Exactly solvable pieces for the spin-1/2 Heisenberg model on a bond-depleted body-centred cubic lattice, J = (−1, 1/2, 2/3, 2/3)

Spins 1/2 sit on an infinite body-centred cubic lattice with 1/8 of its bonds removed. Its 3D cell has four sites (A1 to A4), and A2(−1,−1,−1) is A2 shifted by (−1,−1,−1) cells. Each cell's 14 bonds form four symmetry classes:
class 1, J₁ = −1: A1–A2, A1–A2(−1,−1,−1), A3–A4, A3–A4(1,1,1) (making chains)
class 2, J₂ = 1/2: A1–A4(0,0,−1), A1–A4(1,1,0), A2–A3(−1,0,0), A2–A3(0,1,1) (making chains)
class 3, J₃ = 2/3: A1–A4, A1–A4(0,1,0), A2–A3, A2–A3(0,1,0) (making chains)
class 4, J₄ = 2/3: A1–A2(0,0,−1), A3–A4(1,0,0) (making dimers)
H = Σ J Sᵢ·Sⱼ counts each bond once, with ħ = 1. Bound the ground-state energy per site, e.

Decimal bounds are rounded outwards (lower ones down, upper ones up). Gaps and percentages come from the printed numbers.

Let cₖ be the mean of ⟨S·S⟩ over class k. The classes have 1, 1, 1 and 1/2 bonds per site, so e = −c₁ + (1/2)c₂ + (2/3)c₃ + (1/3)c₄. An operator inequality on a small piece, averaged over its symmetry copies, constrains c₁, c₂, c₃ and c₄ in any state. Minimizing e under such constraints gives a lower bound. A piece's sites are numbered as listed, and a sum of spins shares its letter with its quantum number.

Single bonds allow −3/4 ≤ c₁, c₂, c₃, c₄ ≤ 1/4, so e ≥ −11/8, with the optimum c = (1/4, −3/4, −3/4, −3/4).

Stars.
(a) On the four-arm star {A1, A4, A2(0,0,−1), A4(0,1,0), A4(0,0,−1)}, K = S₂+S₃+S₄+S₅ and T = S₁+K give S₁·K = (1/2)T(T+1) − (1/2)K(K+1) − 3/8, with minimum −3/2 at (K, T) = (2, 3/2) (next −1 at (1, 1/2), then 0 at (0, 1/2)). Its bonds 1–5 (class 2), 1–2, 1–4 (class 3) and 1–3 (class 4) give c₂ + 2c₃ + c₄ ≥ −3/2, which the last optimum's −3 violates.
(b) On the five-arm star {A1, A4, A2(0,0,−1), A4(0,1,0), A4(0,0,−1), A4(1,1,0)}, K = S₂+…+S₆ and T = S₁+K give S₁·K = (1/2)T(T+1) − (1/2)K(K+1) − 3/8, with minimum −7/4 at (K, T) = (5/2, 2) (next −5/4 at (3/2, 1), then −3/4 at (1/2, 0)). Its bonds 1–5, 1–6 (class 2), 1–2, 1–4 (class 3) and 1–3 (class 4) give 2c₂ + 2c₃ + c₄ ≥ −7/4, which the last optimum's −15/4 violates.
By c₁ ≤ 1/4, (a) and (b), e = (−c₁) + (1/6)(c₂ + 2c₃ + c₄) + (1/6)(2c₂ + 2c₃ + c₄) ≥ −1/4 − 1/4 − 7/24 = −19/24, now at c = (1/4, −1/4, −1/4, −3/4).

Complete multipartite pieces.
(c) On the square {A1, A3(0,1,0), A2(0,0,−1), A4(1,1,0)} (opposite corners first), K = S₁+S₂, L = S₃+S₄ and T = K+L give K·L = (1/2)T(T+1) − (1/2)L(L+1) − (1/2)K(K+1), with minimum −2 at (K, L, T) = (1, 1, 0) (next −1 at (1, 1, 1)). Its bonds 1–4, 2–3 (class 2) and 1–3, 2–4 (class 4) give 2c₂ + 2c₄ ≥ −2, which the last optimum's −2 just meets.
They gain nothing, as c = (1/4, −1/4, −1/4, −3/4) still satisfies all 7 inequalities kept for these pieces. The others aren't listed here.

Trial states give upper bounds.
Put A3 and A4 down and A1 and A2 up in every cell. Then 0 of 4, 4 of 4, 4 of 4 and 0 of 2 bonds are antiparallel, so c = (1/4, −1/4, −1/4, 1/4) and e ≤ −11/24 < −0.4583.
On each antiparallel bond, with i up and j down, now apply exp(−2iθ SˣᵢSʸⱼ), and write s = sin θ, u = cos θ. These gates commute, and a partner of spin S shortens a site's mean spin by u^(2S). Summing 2S over a site's partners gives m = 4. With g = uᵐ⁻¹, a gated bond's ⟨S·S⟩ is multiplied by gᵢgⱼ + s(gᵢ + gⱼ), and any other's by u^(2S) for each partner that its ends don't share:
  c₁ = (1/4)u⁸
  c₂ = −(1/4)u⁶ − (1/2)su³
  c₃ = −(1/4)u⁶ − (1/2)su³
  c₄ = (1/4)u⁸
At s = 0.18, c ≈ (0.21914, −0.31214, −0.31214, 0.21914) and e ≤ −0.5102.

Each row keeps the pieces above it, except in the last column. Gaps run from the exact fractions above to the −0.5102 of the gated state, relative to its magnitude.
pieces added | inequalities kept for these pieces (the strongest for each left side) | e ≥ | gap | e ≥ from these and single bonds
single bonds | 8 | −1.3750 | 170% | −1.3750
stars | 36 | −0.7917 | 55% | −0.7917
complete multipartite pieces | 7 | −0.7917 | 55% | −1.2084
The last column also rests on:
  for complete multipartite pieces, e = (−c₁) + (1/6)c₂ + (2/3)c₃ + (1/6)(2c₂ + 2c₄) ≥ −1/4 − 1/8 − 1/2 − 1/3 = −29/24
Of the inequalities kept in all rows together, 40 aren't printed above, as no bound in the table needs them.

So −0.7917 ≤ e ≤ −0.5102. The gated state leaves slack 0.0309 in c₁ ≤ 1/4, 0.7827 in (a) and 0.7206 in (b). Multiplied by 1, 1/6 and 1/6, that is 11%, 46% and 43% of the gap of 0.2815. With e ≤ −0.5102, the inequalities above force c₁ ≥ −0.032.

Varying J₂ alone also uses:
  2c₃ + c₄ ≥ −5/4, from equal weights on the three-arm star {A1, A4, A2(0,0,−1), A4(0,1,0)}
  2c₂ + c₄ ≥ −5/4, from equal weights on the three-arm star {A1, A2(0,0,−1), A4(0,0,−1), A4(1,1,0)}
  2c₂ + c₃ ≥ −5/4, from equal weights on the three-arm star {A1, A4, A4(0,0,−1), A4(1,1,0)}
The bound is then a broken line:
J₂ | optimal c | e ≥
0 to 2/3 | (1/4, −1/4, −1/4, −3/4) | −2/3 − (1/4)J₂
2/3 to 2 | (1/4, −1/2, −1/4, −1/4) | −1/2 − (1/2)J₂